A local average in the Blume–Emery–Griffiths model on the bilayer kagome lattice

The infinite bilayer kagome lattice has sites A to F in each cell (x,y). The bonds are A–B, A–C, A–C(−1,0), A–E, A–E(0,−1), B–D, B–D(−1,0), B–F, B–F(0,−1), C–D, C–E, C–E(1,−1), D–F, D–F(1,−1), E–F and their translates, where a bare letter means cell 0. Each site has a spin σ = +1, 0 or −1. The Boltzmann weight has a factor (3/2)^(σᵢσⱼ) · (1/2)^(σᵢ²σⱼ²) for each bond and 3^(σᵢ²) for each site. Bound ⟨σᵢ²⟩ on site D, averaged over the lattice's symmetries, in any periodic Gibbs state.

Bounds are rounded outwards (lower ones down, upper ones up), and the gaps between them come from the printed numbers.

Averaging over lattice symmetries and reversing all spins keeps a state Gibbs. In a Gibbs state any finite set of free sites has Boltzmann probabilities given its boundary (the Dobrushin–Lanford–Ruelle equations), but the boundary's distribution is unknown. So any quantity's average lies between its least and greatest conditional mean, and terms that average to zero by symmetry may be added to it first. The tables give these conditional means, with one boundary state for each distinct row of means, and in each ⟨X⟩ is the wanted average.

Let site 0 = A be free, with the boundary 1 = B, 2 = C, 3 = C(−1,0), 4 = E, 5 = E(0,−1). Take X = σ₀², Y = (σ₁² + σ₂² + σ₃² + σ₄² + σ₅²)/5, V = (σ₀²σ₂² + σ₀²σ₃² + σ₀²σ₄² + σ₀²σ₅²)/4 and W = (σ₂²σ₄² + σ₃²σ₅²)/2. By symmetry ⟨X⟩ = ⟨Y⟩ and ⟨V⟩ = ⟨W⟩.
boundary | odds +:0:− | X | Y | V | W | X − (12/29)(X − Y) − (1/26)(V − W) | X − (11/35)(X − Y) + (1/53)(V − W)
+++++ | 59049:82944:1024 | 0.42004 | 1 | 0.42004 | 1 | 0.682 | 0.5914
++++0 | 6561:6912:256 | 0.497 | 4/5 | 0.372 | 1/2 | 0.627 | 0.590
++++− | 729:2304:64 | 0.2561 | 1 | 0.2561 | 1 | 0.593 | 0.476
+++00 | 729:576:64 | 0.579 | 3/5 | 0.290 | 0 | 0.577 | 0.591
+++0− | 81:192:16 | 97/289 | 4/5 | 0.252 | 1/2 | 0.537 | 0.477
+++−− | 9:64:4 | 13/77 | 1 | 13/77 | 1 | 0.545 | 0.414
++0+0 | 729:576:64 | 0.579 | 3/5 | 0.290 | 1/2 | 0.596 | 0.582
++000 | 81:48:16 | 97/145 | 2/5 | 97/580 | 0 | 0.551 | 0.588
++00− | 9:16:4 | 13/29 | 3/5 | 13/58 | 0 | 0.5024 | 0.500
++0−0 | 9:16:4 | 13/29 | 3/5 | 13/58 | 1/2 | 0.522 | 0.491
++0−− | 3:16:3 | 3/11 | 4/5 | 9/44 | 1/2 | 221/440 | 0.433
+0000 | 9:4:4 | 13/17 | 1/5 | 0 | 0 | 0.531 | 0.587
+000− | 3:4:3 | 3/5 | 2/5 | 3/20 | 0 | 0.511 | 0.540
0++++ | 6561:6912:256 | 0.4965 | 4/5 | 0.4965 | 1 | 0.641 | 0.582
0+++0 | 729:576:64 | 0.5793 | 3/5 | 0.4344 | 1/2 | 0.590 | 0.585
0+++− | 81:192:16 | 97/289 | 4/5 | 97/289 | 1 | 0.553 | 0.469
0++00 | 81:48:16 | 97/145 | 2/5 | 97/290 | 0 | 0.545 | 0.591
0++0− | 9:16:4 | 13/29 | 3/5 | 39/116 | 1/2 | 0.517 | 0.493
0++−− | 3:16:3 | 3/11 | 4/5 | 3/11 | 1 | 0.519 | 0.425
0+0+0 | 81:48:16 | 97/145 | 2/5 | 97/290 | 1/2 | 0.564 | 0.581
0+000 | 9:4:4 | 13/17 | 1/5 | 13/68 | 0 | 0.524 | 0.591
0+00− | 3:4:3 | 3/5 | 2/5 | 3/10 | 0 | 0.506 | 0.543
0+0−0 | 3:4:3 | 3/5 | 2/5 | 3/10 | 1/2 | 0.525 | 0.533
00000 | 3:1:3 | 6/7 | 0 | 0 | 0 | 0.5025 | 0.588
X − (12/29)(X − Y) − (1/26)(V − W) is least at ++0−−, so ⟨X⟩ ≥ 221/440. X − (11/35)(X − Y) + (1/53)(V − W) is greatest at +++++, so ⟨X⟩ ≤ 0.5914.

Using every such identity gives a linear program for the boundary states' probabilities. Each row below adds one set of free sites, which replaces any that it contains. Gaps are relative to |⟨σᵢ²⟩ − 2/3|, the distance from random states, which is 0.121 at the last row's midpoint.
region added | unknowns | ⟨σᵢ²⟩ ≥ | ⟨σᵢ²⟩ ≤ | gap | time
each single site | 44 | 0.503 | 0.586 | 69% | 0.02 s
C(−1,0), A | 574 | 0.525 | 0.566 | 34% | 0.2 s
A, B | 1,055 | 0.526 | 0.566 | 33% | 1 s

In row 2, the range is [0.247, 0.785] from one region and its own symmetries alone, [0.509, 0.592] with identities between single sites and [0.520, 0.568] with those between pairs. The largest shifts, in total variation, that each neighbour alone can cause in a site's distribution sum to as much as 5×5/17 ≈ 1.47, so Dobrushin's criterion does not apply. With the weight (3/2)^(σᵢσⱼ) changed to w^(σᵢσⱼ), row 2 gives [0.508, 0.512] at w = 8/7, [0.513, 0.521] at w = 5/4, [0.547, 0.741] at w = 2 and [0.579, 0.954] at w = 3.